A waveguide of width 3 with two bulges

x | 0 | 3 | 9 | 10 | 14 | 16 | 17 | 20
ceiling | 3 | −1 | −2 | −4 | 0 | −3 | 0 | 0
floor | 0 | −2 | −3 | −5 | −4 | −5 | −4 | −3

Two hard walls run straight between these heights, and level beyond them. Bound the eigenvalues λₙ of −∇² below the continuum.

Bounds are rounded outwards (lower ones down, upper ones up), and all levels with the potential V are rounded down.

The continuum's edge is π²/9 = 1.096623. A cross-section of width w costs at least V = π²/w², so the lowest level of −f″ + Vf is a lower bound. Trial states f(x) times the local transverse ground state instead see W = V + (π²(a² + ab + b²)/3 + (a − b)²/4)/w², where a and b are the floor's and ceiling's slopes. So every level of −f″ + Wf is an upper bound (Born–Huang).

x | w | a, b | Ww²
0 to 3 | 3 to 1 | −2/3, −4/3 | 55π²/27 + 1/9 = 20.22
3 to 9 | 1 | −1/6, −1/6 | 37π²/36 = 10.14
9 to 10 | 1 | −2, −2 | 5π² = 49.35
10 to 14 | 1 to 4 | 1/4, 1 | 23π²/16 + 9/64 = 14.33
14 to 16 | 4 to 2 | −1/2, −3/2 | 25π²/12 + 1/4 = 20.81
16 to 17 | 2 to 4 | 1, 3 | 16π²/3 + 1 = 53.64
17 to 20 | 4 to 3 | 1/3, 0 | 28π²/27 + 1/36 = 10.26

At the energy edge − κ², the solution that decays on the left starts with f′/f = κ. By Sturm, a level lies lower exactly if f has a node or ends with f′/f < −κ. In unit steps, integrate with each step's least V at κ = 0.53, and with its largest W at κ = 0. The integration carries unrounded values.

to x | w there | least V | f′/f | largest W | f′/f
1 | 7/3 | 1.097 | 0.530 | 3.713 | 1.495
2 | 5/3 | 1.813 | 0.919 | 7.278 | 2.478
3 | 1 | 3.553 | 1.620 | 20.216 | 4.4
4 | 1 | 9.870 | 3.005 | 10.144 | 3.011
5 | 1 | 9.870 | 3.009 | 10.144 | 3.008
6 | 1 | 9.870 | 3.009 | 10.144 | 3.008
7 | 1 | 9.870 | 3.009 | 10.144 | 3.008
8 | 1 | 9.870 | 3.009 | 10.144 | 3.008
9 | 1 | 9.870 | 3.009 | 10.144 | 3.008
10 | 1 | 9.870 | 3.009 | 49.348 | 6.9
11 | 7/4 | 3.223 | 1.597 | 14.328 | 3.639
12 | 5/2 | 1.579 | 0.968 | 4.679 | 1.920
13 | 13/4 | 0.934 | 0.560 | 2.293 | 1.163
14 | 4 | 0.617 | 0.217 | 1.357 | 0.677
15 | 3 | 0.617 | 0.003 | 2.312 | 1.046
16 | 2 | 1.097 | 0.259 | 5.203 | 2.004
17 | 4 | 0.617 | 0.036 | 13.409 | 3.507
18 | 11/3 | 0.617 | −0.170 | 0.763 | 0.632
19 | 10/3 | 0.734 | −0.308 | 0.924 | 0.268
20 | 3 | 0.888 | −0.340 | 1.140 | 0.246

The first ends above −0.53 with no node, so no level is below 0.8157. The second fails to show binding. These and finer steps give these levels, where with V only the first is a bound:

step | levels with V | with W
1 | 0.8248, 1.0633 | unbound
1/4 | 0.9688 | unbound
1/32 | 1.0070 | unbound

Neumann cuts at x = 0 and 20 leave level 1 at or above 1.099, so no level lies below the edge. The stepped V also has one spurious level.